When does a star of 5 + 5 + 5 relativistic bosons with masses 1, 2 and 3 collapse?

In the 3D continuum, H = Σ √(pᵢ² + mᵢ²) − GΣ mᵢmⱼ/rᵢⱼ, with ħ = c = 1. The bosons are 5 of mass 1 (A), 5 of mass 2 (B) and 5 of mass 3 (C). Bound G*, the coupling beyond which H has no lower bound.

Final and intermediate bounds are rounded outwards (lower ones down, upper ones up), with each t rounded up. Gaps come from the printed bounds.

1. Sharing out the pairs. By Kato's inequality, √(p² + m²) ≥ |p| ≥ 2/(πr) about any point. Split each pair's attraction between its two ends, and call a particle's total its load. Then H ≥ 0 if G times every load is at most 2/π. In units of G, the strengths total 10 for AA, 40 for BB, 90 for CC, 50 for AB, 75 for AC and 150 for BC.
Split evenly, each A carries (10 + 0.5·50 + 0.5·75)/5 = 14.5, B carries (40 + 0.5·50 + 0.5·150)/5 = 28 and C carries (90 + 0.5·75 + 0.5·150)/5 = 40.5. So G* ≥ 2/(π·40.5) ≥ 0.01571.
If A takes all of AB, A takes all of AC and B takes 0.67 of BC, each A carries (10 + 50 + 75)/5 = 27, B carries (40 + 0.67·150)/5 = 28.1 and C carries (90 + 0.33·150)/5 = 27.9. So G* ≥ 2/(π·28.1) ≥ 0.02265.

2. A collapsing state. √(p² + m²) ≤ |p| + m, and e^(−ar) has ⟨|p|⟩ = 8a/(3π). Clouds from e^(−ar) and e^(−br) have ⟨1/r₁₂⟩ = ab(a² + 3ab + b²)/(a + b)³, which is 5a/8 at a = b. Put A in e^(−2λr), B in e^(−4λr) and C in e^(−5λr). The kinetic energy is at most the rest mass plus 440λ/(3π). The attraction is Gλ times 10·5·2/8 + 40·5·4/8 + 90·5·5/8 + 50·2·4·(2² + 3·2·4 + 4²)/6³ + 75·2·5·(2² + 3·2·5 + 5²)/7³ + 150·4·5·(4² + 3·4·5 + 5²)/9³ ≥ 1019.8. If that wins, ⟨H⟩ → −∞ as λ grows, so G* ≤ 440/(3π·1019.8) ≤ 0.04578.

Result: 0.02265 ≤ G* ≤ 0.04578. Relative to the upper bound, 0.04578, the gaps are 65.7% (even split) and 50.5% (tuned split).

Below collapse, use √(p² + m²) ≥ t|p| + m√(1 − t²) with t ≥ πG·load/2, so that t|p| cancels each load. From above, ⟨√(p² + m²)⟩ ≤ √(⟨p²⟩ + m²). At G = 0.01, t = 0.425, 0.442, 0.439 puts the lowest energy above 5·√(1 − 0.425²) + 10·√(1 − 0.442²) + 15·√(1 − 0.439²) ≥ 26.973. Step 2's state at λ = 0.1 puts it below 5·√(0.2² + 1²) + 5·√(0.4² + 2²) + 5·√(0.5² + 3²) − 0.01·0.1·1019.8 ≤ 29.485, against the rest mass 30.

Second case. The bosons are 5 of mass 1 (A), 5 of mass 3 (B) and 5 of mass 10 (C).

1. Sharing out the pairs. In units of G, the strengths total 10 for AA, 90 for BB, 1000 for CC, 75 for AB, 250 for AC and 750 for BC.
Split evenly, each A carries (10 + 0.5·75 + 0.5·250)/5 = 34.5, B carries (90 + 0.5·75 + 0.5·750)/5 = 100.5 and C carries (1000 + 0.5·250 + 0.5·750)/5 = 300. So G* ≥ 2/(π·300) ≥ 0.002122.
If A takes none of AB, A takes all of AC and B takes all of BC, each A carries (10 + 250)/5 = 52, B carries (90 + 75 + 750)/5 = 183 and C carries (1000)/5 = 200. So G* ≥ 2/(π·200) ≥ 0.003183.

2. A collapsing state. Put A in a state so wide that only its rest mass counts, B in e^(−λr) and C in e^(−4λr). The kinetic energy is at most the rest mass plus 200λ/(3π). The attraction is Gλ times 90·5·1/8 + 1000·5·4/8 + 750·4·(1² + 3·4 + 4²)/5³ ≥ 3252.2. If that wins, ⟨H⟩ → −∞ as λ grows, so G* ≤ 200/(3π·3252.2) ≤ 0.006526.

Result: 0.003183 ≤ G* ≤ 0.006526. Relative to the upper bound, 0.006526, the gaps are 67.5% (even split) and 51.2% (tuned split).

At G = 0.002, t = 0.164, 0.575, 0.629 puts the lowest energy above 5·√(1 − 0.164²) + 15·√(1 − 0.575²) + 50·√(1 − 0.629²) ≥ 56.07. Step 2's state at λ = 0.7 puts it below 5 + 5·√(0.7² + 3²) + 5·√(2.8² + 10²) − 0.002·0.7·3252.2 ≤ 67.78, against the rest mass 70.

Third case. The bosons are 5 of mass 1 (A), 5 of mass 4 (B) and 5 of mass 10 (C).

1. Sharing out the pairs. In units of G, the strengths total 10 for AA, 160 for BB, 1000 for CC, 100 for AB, 250 for AC and 1000 for BC.
Split evenly, each A carries (10 + 0.5·100 + 0.5·250)/5 = 37, B carries (160 + 0.5·100 + 0.5·1000)/5 = 142 and C carries (1000 + 0.5·250 + 0.5·1000)/5 = 325. So G* ≥ 2/(π·325) ≥ 0.001958.
If A takes all of AB, A takes all of AC and B takes 0.92 of BC, each A carries (10 + 100 + 250)/5 = 72, B carries (160 + 0.92·1000)/5 = 216 and C carries (1000 + 0.08·1000)/5 = 216. So G* ≥ 2/(π·216) ≥ 0.002947.

2. A collapsing state. Put A in a state so wide that only its rest mass counts, B in e^(−λr) and C in e^(−2λr). The kinetic energy is at most the rest mass plus 120λ/(3π). The attraction is Gλ times 160·5·1/8 + 1000·5·2/8 + 1000·2·(1² + 3·2 + 2²)/3³ ≥ 2164.8. If that wins, ⟨H⟩ → −∞ as λ grows, so G* ≤ 120/(3π·2164.8) ≤ 0.005882.

Result: 0.002947 ≤ G* ≤ 0.005882. Relative to the upper bound, 0.005882, the gaps are 66.7% (even split) and 49.9% (tuned split).

At G = 0.002, t = 0.227, 0.679, 0.679 puts the lowest energy above 5·√(1 − 0.227²) + 20·√(1 − 0.679²) + 50·√(1 − 0.679²) ≥ 56.25. Step 2's state at λ = 1.4 puts it below 5 + 5·√(1.4² + 4²) + 5·√(2.8² + 10²) − 0.002·1.4·2164.8 ≤ 72.06, against the rest mass 75.